A conformal image of the disc, of degree 7

The region is the image of |z| < 1 under f = z + z²/2 + z³/4 + 3z⁴/16 + 3z⁵/20 + z⁶/12 + z⁷/14. Bound the lowest eigenvalue λ of the continuum −∇² with a hard wall.

Bounds are rounded outwards (lower ones down, upper ones up). Gaps and percentages come from the printed bounds.

Here f′ = 1 + z + 3z²/4 + 3z³/4 + 3z⁴/4 + z⁵/2 + z⁶/2. As (1 − z)f′ = 1 − z²/4 − z⁵/4 − z⁷/2 has a positive real part, f is close-to-convex and so one-to-one (Kaplan). Pulled back to the disc, with z = r exp(iθ), the problem is −∇²ψ = λ|f′|²ψ. The area is π(1 + 1/2 + 3/16 + 9/64 + 9/80 + 1/24 + 1/28) ≤ 2.01801π, so with j = 2.4048255…, Faber–Krahn gives λ ≥ j²/2.01801 ≥ 2.865. The trial state 1 − r² gives λ ≤ 1/(1/6 + 1/24 + 3/320 + 3/640 + 3/1120 + 1/1344 + 1/2016) ≤ 4.419. The torsion function solves −∇²w₁ = |f′|² term by term:

source | term of w₁ | ∫source×w₁/π
1 | (1 − r²)/4 | 37/192
r² | (1 − r⁴)/16 | 0.068065
9r⁴/16 | (1 − r⁶)/64 | 0.019856
9r⁶/16 | 9(1 − r⁸)/1024 | 0.012221
9r⁸/16 | 9(1 − r¹⁰)/1600 | 0.008302
r¹⁰/4 | (1 − r¹²)/576 | 0.002674
r¹²/4 | (1 − r¹⁴)/784 | 0.002029
2r × cos θ | (r − r³)/4 × cos θ | 389/5376
3r³/2 × cos θ | (r − r⁵)/16 × cos θ | 0.028286
9r⁵/8 × cos θ | 3(r − r⁷)/128 × cos θ | 0.013102
9r⁷/8 × cos θ | 9(r − r⁹)/640 × cos θ | 0.008923
3r⁹/4 × cos θ | (r − r¹¹)/160 × cos θ | 0.004319
r¹¹/2 × cos θ | (r − r¹³)/336 × cos θ | 0.002188
3r²/2 × cos 2θ | (r² − r⁴)/8 × cos 2θ | 43/2560
3r⁴/2 × cos 2θ | 3(r² − r⁶)/64 × cos 2θ | 0.010414
9r⁶/8 × cos 2θ | 3(r² − r⁸)/160 × cos 2θ | 0.005333
3r⁸/4 × cos 2θ | (r² − r¹⁰)/128 × cos 2θ | 0.002587
3r¹⁰/4 × cos 2θ | 3(r² − r¹²)/560 × cos 2θ | 0.001968
3r³/2 × cos 3θ | 3(r³ − r⁵)/32 × cos 3θ | 15/2048
3r⁵/2 × cos 3θ | 3(r³ − r⁷)/80 × cos 3θ | 0.004983
3r⁷/4 × cos 3θ | (r³ − r⁹)/96 × cos 3θ | 0.001807
3r⁹/4 × cos 3θ | 3(r³ − r¹¹)/448 × cos 3θ | 0.001372
3r⁴/2 × cos 4θ | 3(r⁴ − r⁶)/40 × cos 4θ | 0.003270
r⁶ × cos 4θ | (r⁴ − r⁸)/48 × cos 4θ | 0.001575
3r⁸/4 × cos 4θ | (r⁴ − r¹⁰)/112 × cos 4θ | 0.000894
r⁵ × cos 5θ | (r⁵ − r⁷)/24 × cos 5θ | 1/1152
r⁷ × cos 5θ | (r⁵ − r⁹)/56 × cos 5θ | 0.000655
r⁶ × cos 6θ | (r⁶ − r⁸)/28 × cos 6θ | 1/3136

The last column adds up to m₁ ≤ 0.49520. The disc with the same torsional rigidity πm₁ has a lower level (Kohler-Jobin), so λ ≥ j²/√(8m₁) ≥ 2.9055. Iterate −∇²wₙ₊₁ = |f′|²wₙ exactly, with mₙ = ∫|f′|²wₙ/π and m₀ = area/π. Then wₙ has the energy m₂ₙ₋₁/m₂ₙ, an upper bound, and the variance m₂ₙ₋₂/m₂ₙ − (m₂ₙ₋₁/m₂ₙ)². From below, Payne–Rayner's (∫ψ)² ≥ (4π/λ)∫ψ² gives λ²ⁿ⁺¹ ≥ 4/m₂ₙ, and Temple can use λ₂ ≥ 5.73, twice Faber–Krahn's bound (Krahn–Szegő).

n | m₂ₙ₋₁ | m₂ₙ | variance | Payne–Rayner | Temple | upper | Temple's gap/upper | time so far
1 | 0.49519827 | 0.16306515 | 3.15323 | 2.9055 | 1.865 | 3.03682 | 39% | 6 ms
2 | 0.055432856 | 0.018942409 | 0.045 | 2.9169 | 2.910 | 2.927 | 0.58% | 40 ms
3 | 0.0064791395 | 0.0022165554 | 0.00156 | 2.9187 | 2.92251 | 2.92307 | 0.019% | 0.1 s

The best mixtures of the first two, three and four iterates put λ in [2.9158, 2.9235], [2.922916, 2.922939] and [2.922936, 2.922937]. Against the last upper bound, Faber–Krahn is 2.0% too low, and Kohler-Jobin 0.60%.